Weighted clusters for the spin-1 Heisenberg model on a partly bond-decorated martini lattice, J = (1, 0.3)

Spins 1 sit on the infinite martini lattice with an extra site on each bond of one kind. Its 2D cell has seven sites (A1 to A3, B, C1 to C3), and B(0,−1) is B shifted by (0,−1) cells. Each cell's nine bonds form two symmetry classes:
class 1, J₁ = 1: A1–C1, A1–C2, A2–C1, A2–C3, A3–C2, A3–C3 (making hexagons)
class 2, J₂ = 0.3: A1–B(0,−1), A2–B, A3–B(−1,0) (original bonds, making three-arm stars)
H = Σ J Sᵢ·Sⱼ counts each bond once, with ħ = 1. Bound the ground-state energy per site, e.

Bounds are rounded outwards (lower ones down, upper ones up). Unless stated otherwise, gaps and percentages come from the printed numbers.

Let c₁, c₂ be the means of ⟨S·S⟩ over each class. Then e = (6/7)c₁ + (9/70)c₂. Adding angular momenta shows 2c₁ ≥ −3 on a two-arm star (A1, C1, C2) and 2c₁ + c₂ ≥ −4 on a three-arm star (A1, C1, C2, B(0,−1)). Multiplying by 0.3 and 9/70 and summing gives e ≥ −1.4143.

Any state bounds e from above. These repeat a unit along the given cell vectors, perhaps with commuting or disjoint gates on top, so that interval arithmetic can evaluate them on the infinite lattice.
optimized unit | repeated by | e ≤
seven unentangled spins | (1,0) (0,1) | −0.9857
seven spins with 9 commuting gates exp(−iθSᶻSᶻ), one a bond, in local axes | (1,0) (0,1) | −1.2197
one 7-site cluster | (1,0) (0,1) | −1.2865
one 7-site cluster joined by one 3-site gate | (1,0) (0,1) | −1.2972

For Anderson's cluster bound, spread one cell's total couplings, 6 for c₁ and 0.9 for c₂, over the matching terms in a cluster, to make an operator W. Averaged over its symmetry copies, ⟨W⟩ = 7e in the ground state, so e ≥ λ/7 for its lowest eigenvalue λ. The weights can be tuned, and other terms added with weights that cancel over equivalent places, since neither changes that average. These are six of 38 clusters tried with tuned weights, each the best trade-off of bound and simplicity in its size range, except V, picked as a weaker contrast:
I, A1 with its three neighbours: A1, B(0,−1), C1, C2
II, a class-1 bond with its three neighbours: A1, C1, C2, A2, B(0,−1)
III, C1 with its two neighbours and four further sites: C1, A1, A2, C2, C3, B, B(0,−1)
IV, A1 with two of its three neighbours and five further sites: A1, C1, C2, A2, A3, C3, B, B(−1,0)
V, A1 with its three neighbours and four further sites: A1, B(0,−1), C1, C2, A2(0,−1), A3(1,−1), C3(0,−1), C3(1,−1)
VI, a class-1 hexagon with its three neighbours: A1, C1, A2, C3, A3, C2, B, B(−1,0), B(0,−1)

The table has certified lower bounds on e, with the number of free weights in brackets. The gap is from a row's best bound to the best trial state's energy, relative to that energy's magnitude, 1.2972.
cluster | sites | bonds by class | equal weights | tuned weights | added pair terms | added four-site terms | gap | seconds
I | 4 | 2+1 | −1.3743 | none free | none free | none free | 5.9% | <0.1
II | 5 | 3+1 | −1.4049 | −1.3629 (2) | −1.3568 (6) | −1.3567 (7) | 4.6% | 0.1
III | 7 | 4+2 | −1.3383 | −1.3241 (1) | −1.3064 (6) | −1.3063 (12) | 0.70% | 0.4
IV | 8 | 6+2 | −1.3158 | −1.3107 (2) | −1.3045 (14) | −1.3037 (57) | 0.50% | 7
V | 8 | 4+3 | −1.5496 | −1.3743 (2) | −1.3726 (12) | −1.3726 (32) | 5.8% | 2
VI | 9 | 6+3 | −1.3037 | none free | none free | not run | 0.50% | 0.7
On IV, tuned weights close 27% of the gap from −1.3158, added pair terms 33% and added four-site terms 4.3%. The 7 sites of III beat the 8 of V by 0.0663.

Number the sites of IV from 1 to 8. Each row's terms share its weight evenly.
for | terms | equal weight | mean in a ground state of that W | tuned weight
c₁ | 1–2, 1–3 | 2 | −1.427 | 1
c₁ | 2–4, 3–5 | 2 | −1.338 | 2.2
c₁ | 4–6, 5–6 | 2 | −1.360 | 2.8
c₂ | 4–7, 5–8 | 0.9 | −1.068 | 0.9
Equal weights let c₁ be −1.427 on 1–2 but −1.338 on the equivalent 2–4. Tuning gives these two terms the weights 0.50 and 1.1, and both means become −1.380 in a mixture of the tuned W's lowest states. For total Sᶻ = 0, 1, 2, 3, 4, W's lowest levels are −9.1749, −9.1749, −9.1749, −8.4676, −7.2594, and no other sector goes below the least of them. With these rounded weights, interval Cholesky factorization proves W ≥ −9.1750, so e ≥ −1.3108. The table's −1.3107 comes from a separate certificate, with the weights tuned to seven decimals.

That optimum still tells apart operators that the lattice makes equivalent. Added terms equalize the sets (a), (b) and (c) in turn, each the best of up to four tried, using three of the twelve further free weights.
set | added terms | mean just before its turn | weight
(a) | S·S on 1–7, 1–8 | −0.866 | −0.5
(a) | S·S on 4–8, 5–7 | −0.748 | 0.5
(b) | S·S on 1–6 | −0.942 | −0.7
(b) | S·S on 2–5, 3–4 | −0.814 | 0.7
(c) | S·S on 1–4, 1–5 | 0.859 | −1.7
(c) | S·S on 4–5 | 0.868 | 1.7
The four earlier weights are now 0.1, 2.2, 3.7, 0.9. With this rounding, W ≥ −9.1350, so e ≥ −1.3050, a gain of 0.0058. With unrounded weights, the three steps bring 43%, 38% and 19% of the gain. The table's −1.3045 comes from a separate certificate, with all 14 free weights tuned to seven decimals.

The best lower bound is the table's entry for IV with added four-site terms, whose certificate isn't printed. So −1.3037 ≤ e ≤ −1.2972, which is 0.3115 to 0.3180 below the unentangled state's −0.9857. Quantum Monte Carlo on 1008 sites at temperature 1/20 gives an uncertified −1.2988 ± 0.0002, 75% of the way from the lower bound to the upper.
uncertified mean | optimum of cluster IV | best trial state | difference × coefficient in e
c₁ | −1.3818 | −1.3887 | −0.0059
c₂ | −0.9272 | −0.8316 | 0.0123
The last column adds up to 0.0064, which differs from cluster IV's gap of 0.0065 owing to rounding.

Retuning cluster IV, without added terms, at other values of J₂ gives these bounds, beside its uncertified means:
J₂ | e ≥ | c₁ | c₂
−0.3 | −1.2957 | −1.40 | 0.76
−0.1 | −1.2413 | −1.43 | 0.44
0.1 | −1.2425 | −1.42 | −0.51
0.5 | −1.4047 | −1.34 | −1.18
0.7 | −1.5109 | −1.31 | −1.29
1.1 | −1.7448 | −1.25 | −1.43
Used as a trial state at another J₂, the original ground state has energy e + ((3/7)c₂)(J₂ − 0.3), which can't be below that row's bound. Since e ≤ −1.2972, J₂ = 0.7 gives c₂ ≥ (−1.5109 + 1.2972)/(6/35) ≥ −1.247 and J₂ = 0.1 gives c₂ ≤ (−1.2425 + 1.2972)/(−3/35) ≤ −0.638.